Weighted cluster bounds for the spinless t–V model on the sodalite net at n = 5/12

Spinless fermions move on an infinite three-dimensional lattice with sites A, B, C, D, E and F in each cell. Each cell's bonds, with the far end's cell offset in brackets, are A–B, A–C, B–D, C–E, D–F, E–F, A–E(1,0,0), B–F(1,0,0), C–B(0,1,0), E–D(0,1,0), D–A(0,0,1), F–C(0,0,1). Each site has four bonds.

  H = Σ_bonds [−t T_ij + V n_i n_j],

with T_ij = c†_i c_j + h.c. and n_i = c†_i c_i. Here t = 1 and V = 2. There are n = 5/12 fermions per site, or 5/2 per cell, and e is the ground-state energy per site. How well do clusters of 2 to 14 sites bound e from below?

Bounds are rounded outwards (lower ones down, upper ones up). Unless stated otherwise, gaps and percentages come from the printed numbers.

Single bonds. First write H as a sum of two-site operators h.
  12 per cell: h = −T_12 + 2 n_1 n_2. With N = 0 to 2 fermions the lowest levels are 0, −1 and 2.
A bond holds N = 5/6 on average, and the cheapest mixture has N = 0 and 1, with weights 1/6 and 5/6, so e ≥ 2 × [1/6 × (0) + 5/6 × (−1)] ≥ −1.6667.

Upper bounds come from trial states. Uncorrelated sites, filled at random, have energy 25/36. A Hartree–Fock state in a doubled cell (densities that differ by up to 0.65 on equivalent sites) gives e ≤ −0.3627. Separate rods holding 7/9 of the bonds, in matrix-product states of bond dimension 50, give e ≤ −0.2247. Large domains of trial states with densities 1/3 and 1/2 give e ≤ −0.3827. A gap is the distance from a lower bound to −0.3827, relative to the energy 25/36 + 0.3827 ≈ 1.0771 gained over the uncorrelated sites.

Anderson's clusters. Averaging a ground state over the lattice's symmetries keeps its energy and gives equivalent terms equal means. All sites are equivalent. So if a cluster operator h has the same total coefficient, for each type of term, as one cell of H − μ Σ n_i, then 6e − 2.5μ = ⟨h⟩, which is at least the lowest level λ of h over all sectors of particle number. Each bound has its own best μ, and a cluster's means refer to a mixture of the lowest states of h with the right density. The table gives the lower bound on e when each total is shared equally, and when the shares are optimized. Sites are named by position, so B100 is site B of cell (1,0,0).
row | sites | shape | bonds | largest sector | equal weights | optimized | gap | seconds
(a) | A000 B000 E100 | path | 2 | 3 | −1.2437 | −1.2433 | 80% | <0.1
(b) | A000 B000 E100 F100 | 4-ring | 4 | 6 | −0.7454 | −0.7454 | 34% | <0.1
(c) | A000 B000 C000 E100 | star | 3 | 6 | −0.9134 | −0.9078 | 49% | <0.1
(d) | A000 B000 C000 E100 F100 | 4-ring, one dangling site | 5 | 10 | −0.9098 | −0.7261 | 32% | <0.1
(e) | A000 C100 E100 F100 D110 | star | 4 | 10 | −0.7483 | −0.7355 | 33% | <0.1
(f) | A000 B000 C000 D000 E000 F000 | 6-ring | 6 | 20 | −0.8982 | −0.8982 | 48% | <0.1
(g) | A000 B000 C100 E100 F100 D110 | 4-ring, two dangling sites | 6 | 20 | −0.8195 | −0.6722 | 27% | 0.1
(h) | A000 B000 C100 E100 F100 B110 D110 | two 4-rings | 8 | 35 | −0.7111 | −0.6343 | 23% | 0.1
(i) | A000 B000 C000 C100 E100 F100 D110 | 4-ring, three dangling sites | 7 | 35 | −0.8462 | −0.6592 | 26% | 0.2
(j) | A000 B000 C000 D000 E000 F000 A001 C001 | 4-ring, 6-ring | 9 | 70 | −0.8318 | −0.7068 | 30% | 0.3
(k) | A000 B000 C100 D100 E100 F100 C101 D110 | 4-ring, four dangling sites | 8 | 70 | −0.7884 | −0.6257 | 23% | 0.2
(l) | A010 B010 E100 B110 D110 E110 F110 A111 C111 | two 4-rings, two dangling sites | 10 | 126 | −0.7829 | −0.6034 | 20% | 0.4
(m) | A000 B000 C000 C100 D100 E100 F100 C101 D110 | 4-ring, five dangling sites | 9 | 126 | −0.8032 | −0.6220 | 22% | 0.4
(n) | A010 B010 C100 E100 B110 D110 E110 F110 A111 C111 | three 4-rings | 12 | 252 | −0.7039 | −0.5898 | 19% | 0.5
(o) | A001 F100 A101 C101 E101 F101 A111 B111 D111 F211 | 4-ring, six dangling sites | 10 | 252 | −0.7550 | −0.6030 | 20% | 0.4
(p) | A000 B000 C000 D000 E000 F000 A001 C001 B010 D010 E100 F100 | three 4-rings, 6-ring | 15 | 924 | −0.6947 | −0.6388 | 24% | 1
(q) | A001 F100 A101 C101 E101 F101 A111 B111 D111 F111 A112 F211 | 4-ring, eight dangling sites | 12 | 924 | −0.7583 | −0.5767 | 18% | 0.8
(r) | A000 B000 C000 B010 C100 E100 F100 C101 B110 D110 F110 A111 B111 C111 | three 4-rings, two 6-rings | 18 | 3432 | −0.7062 | −0.5700 | 17% | 4
(s) | A010 B010 E100 B110 C110 D110 E110 F110 A111 C111 E111 D120 B121 E211 | two 4-rings, seven dangling sites | 15 | 3432 | −0.7800 | −0.5686 | 17% | 6
With equal weights (d), (e), (f), (g), (i), (j), (k), (l), (m), (o), (q), (r) and (s) each lose to some smaller cluster. Optimized, (g) with 6 sites beats every equal-weight row. At equal size, optimized (k) beats (j), (q) beats (p) and (s) beats (r) despite having fewer bonds.

Number the sites as listed, from 1. Row (a) has bonds 12 13. Its optimized weights, at μ = 1.91, round to
  h = −12(T_12 + T_13)/2 + 24(n_1 n_2 + n_1 n_3)/2 − 3.53 n_1 − 7.93(n_2 + n_3)/2.
With 0, 1, 2, … fermions the lowest levels are about 0.00, −12.236, −12.232, 12.54. The proved minimum gives e ≥ [−12.2356 + 1.91 × 2.5]/6 ≥ −1.2435. A separate certificate, not shown, has less rounded coefficients, and its own minimum over all particle numbers gives −1.2433.

Row (d) has bonds 12 13 14 25 45. Its optimized weights, at μ = 1.39, round to
  h = −6.28(T_12 + T_14)/2 − 0.78 T_13 − 4.94(T_25 + T_45)/2 + 11.25(n_1 n_2 + n_1 n_4)/2 + 4.71 n_1 n_3 + 8.04(n_2 n_5 + n_4 n_5)/2 − 2.87 n_1 − 4.13(n_2 + n_4)/2 − 0.61 n_3 − 0.73 n_5.
The levels are about 0.00, −7.829, −7.833, −7.831, −0.31, 15.66. The proved minimum gives e ≥ [−7.8327 + 1.39 × 2.5]/6 ≥ −0.7263. A separate certificate with less rounded coefficients gives −0.7261.

Row (g) has bonds 12 14 25 34 45 46. Its optimized weights, at μ = 1.61, round to
  h = −2.2(T_12 + T_25)/2 − 5.06(T_14 + T_45)/2 − 4.74(T_34 + T_46)/2 + 2.63(n_1 n_2 + n_2 n_5)/2 + 16(n_1 n_4 + n_4 n_5)/2 + 5.37(n_3 n_4 + n_4 n_6)/2 − 5.34(n_1 + n_5)/2 + 0.42 n_2 − 0.63(n_3 + n_6)/2 − 4.11 n_4.
The levels are about 0.00, −8.065, −8.059, −8.059, −8.053, −4.65, 14.34. The proved minimum gives e ≥ [−8.0650 + 1.61 × 2.5]/6 ≥ −0.6734. A separate certificate with less rounded coefficients gives −0.6722.

Row (l) has bonds 12 16 27 35 45 57 58 67 79 89. In its certificate, at μ = 1.61, h is the sum over rows of the coefficient times the average of the operators.
operators | equal share | mean at equal shares (uncertified) | optimized coefficient, rounded
T_ij, total −12:
  T_12, T_16 | 1/5 | 0.62 | −1.3
  T_27, T_67 | 1/5 | 0.32 | −3.18
  T_35, T_45 | 1/5 | 0.52 | −1.4
  T_57 | 1/10 | 0.16 | −2.47
  T_58 | 1/10 | 0.21 | −1.33
  T_79 | 1/10 | 0.43 | −1.72
  T_89 | 1/10 | 0.82 | −0.6
n_i n_j, total 24:
  n_1 n_2, n_1 n_6 | 1/5 | 0.003 | 1.71
  n_2 n_7, n_6 n_7 | 1/5 | 0.02 | 7.27
  n_3 n_5, n_4 n_5 | 1/5 | 0.07 | 4.58
  n_5 n_7 | 1/10 | 0.03 | 5.68
  n_5 n_8 | 1/10 | 0.04 | 1.93
  n_7 n_9 | 1/10 | 0.04 | 2.15
  n_8 n_9 | 1/10 | 0.01 | 0.68
n_i, total −9.66:
  n_1 | 1/9 | 0.41 | −0.15
  n_2, n_6 | 2/9 | 0.25 | −2.36
  n_3, n_4 | 2/9 | 0.77 | −1.1
  n_5 | 1/9 | 0.22 | −2.56
  n_7 | 1/9 | 0.20 | −3.03
  n_8 | 1/9 | 0.36 | −0.43
  n_9 | 1/9 | 0.52 | −0.03
The levels are about 0.00, −6.38, −7.635, −7.646, −7.647, −7.644, −6.22, −4.36, 0.13, 14.34. The proved minimum gives e ≥ [−7.6473 + 1.61 × 2.5]/6 ≥ −0.6038. A separate certificate with less rounded coefficients gives −0.6034. Equal weights let ⟨T_89⟩ exceed ⟨T_57⟩ by 0.66, and the optimum brings both to about 0.41.

Reweighting (l) gains 0.1795, or 45% of its gap at equal weights. By the unrounded bounds of separate runs, reweighting only T_ij gives 76% of that gain, only n_i gives 50% and only n_i n_j gives 15%. Reweighting all but T_ij gives 80%, all but n_i gives 86% and all but n_i n_j gives 91%.

The gap 0.2207 of (l) splits among the terms of H by the difference of their uncertified means:
term | coefficient per site | mean in the bound | in the best trial state | part of the gap
T_ij | −2 | 0.4101 | 0.3187 | 0.183
n_i n_j | 4 | 0.0542 | 0.0637 | 0.038

Result: −0.5686 ≤ e ≤ −0.3827, a gap of 17%. The lower bound comes from row (s), by a separate certificate that is not shown. The best single-domain mean-field energy found, −0.3627, is too high by 0.0200 to 0.2059.